E⊗e Jahn–Teller model with spin–orbit splitting: lowest level of a sector

A doublet (σz = ±1, σ₊ = σ₋† = |↑⟩⟨↓|) couples to the two circular components a and b of an untruncated vibration. In units of a's quantum,
H = a†a + b†b + σz + (aσ₊ + a†σ₋) + (b†σ₊ + bσ₋).
Enclose the lowest energy E among the states that H connects to |0,0,↑⟩ (no quanta in a, none in b).

Bounds are rounded outwards (lower ones down, upper ones up). Gaps, misses and percentage errors come from the printed numbers.

bσ₋ annihilates |0,0,↑⟩, and a†σ₋ and b†σ₊ alternately generate |0,0,↑⟩, |1,0,↓⟩, |1,1,↑⟩, |2,1,↓⟩, |2,2,↑⟩, …. In this chain d(n) = ⟨n|H|n⟩ and β(n) = ⟨n−1|H|n⟩², counting sites from 0.
|j,j,↑⟩: d(2j) = j + j + 1 = 2j + 1, β(2j) = j.
|j+1,j,↓⟩: d(2j+1) = (j+1) + j − 1 = 2j, β(2j+1) = j+1.
Thus d = 1, 0, 3, 2, 5, 4, 7, 6, … and β = 0, 1, 1, 2, 2, 3, 3, 4, ….

For any weight q > 0, a link can lower the energy by at most qψ(n)² + (β/q)ψ(n−1)², by a completed square. So H ≥ diag R, with R(n) = d(n) − q(n) − β(n+1)/q(n+1) and q(0) = 0. The weights q(2j) = 2j and q(2j+1) = 0.5(j+1) give
R(2j) = 2j + 1 − 2j − 2 = −1,
R(2j+1) = 2j − 0.5(j+1) − 0.5 = 1.5j − 1.
So R = −1, −1, −1, 0.5, −1, … and E ≥ R(0) = −1.

Now keep sites 0 to 5 exact. For the tail, q(2j) = 1.6j and q(2j+1) = j+1 give
R(2j) = 2j + 1 − 1.6j − 1 = 0.4j,
R(2j+1) = 2j − (j+1) − 0.625 = j − 1.625.
Beyond site 5, R(n) ≥ R(6) = 1.2 ≥ x = −0.865, so there the pivots of H − x, eliminated inwards by p(n) = d(n) − x − β(n+1)/p(n+1), are at least q(n). From q(6) = 4.8, rounding down:
p(5): 4.865 − 3/4.8 → 4.24
p(4): 5.865 − 3/4.24 → 5.157
p(3): 2.865 − 2/5.157 → 2.477
p(2): 3.865 − 2/2.477 → 3.057
p(1): 0.865 − 1/3.057 → 0.537
p(0): 1.865 − 1/0.537 → 0.002
All are positive, so E ≥ −0.865. The state ψ = (27, −50, 16, −9, 3, −1) has Σψ² = 3576 and Σdψ² = 729 + 768 + 162 + 45 + 4 = 1708, and the links subtract 2(1350√1 + 800√1 + 144√2 + 27√2 + 3√3) ≥ 4794, so ⟨H⟩ ≤ (1708 − 4794)/3576 ≤ −0.862.

The coupling lowers the level by S = d(1) − E ≈ 0.864. Each row is a separate certificate, whose pivots keep more digits than the worked ones.
last site kept | lower (pivots) | upper (chain cut there) | gap/S | time
1 | −1.11 | −0.61 | 0.58 | 3 ms
2 | −0.880 | −0.813 | 0.078 | 3 ms
3 | −0.871 | −0.855 | 0.019 | 3 ms
5 | −0.86378 | −0.86360 | 2.1e-4 | 3 ms
6 | −0.863719 | −0.863703 | 1.9e-5 | 4 ms
8 | −0.863712341 | −0.863712271 | 8.1e-8 | 4 ms

The bound −1 misses by 16% of S, of which 27% is ⟨R⟩ − R(0) and 73% the dropped squares. Uncertified, ⟨a†a⟩ ≈ 0.826, ⟨b†b⟩ ≈ 0.103 and ⟨σz⟩ ≈ −0.445.

Second-order perturbation theory about site 1 gives 0 − 1/1 − 1/3 ≈ −1.333, which is too low by 54% of S.

With the couplings scaled by λ, new round weights, and the miss and S taken from each row's upper bound:
λ | bound from the least R | E | its miss/S
0.25 | −0.0938 | [−0.0787, −0.0786] | 19%
0.5 | −0.3250 | [−0.2777, −0.2776] | 17%
1.5 | −2.000 | [−1.616, −1.615] | 24%
2 | −3.000 | [−2.540, −2.539] | 18%
3 | −6.000 | [−5.037, −5.036] | 19%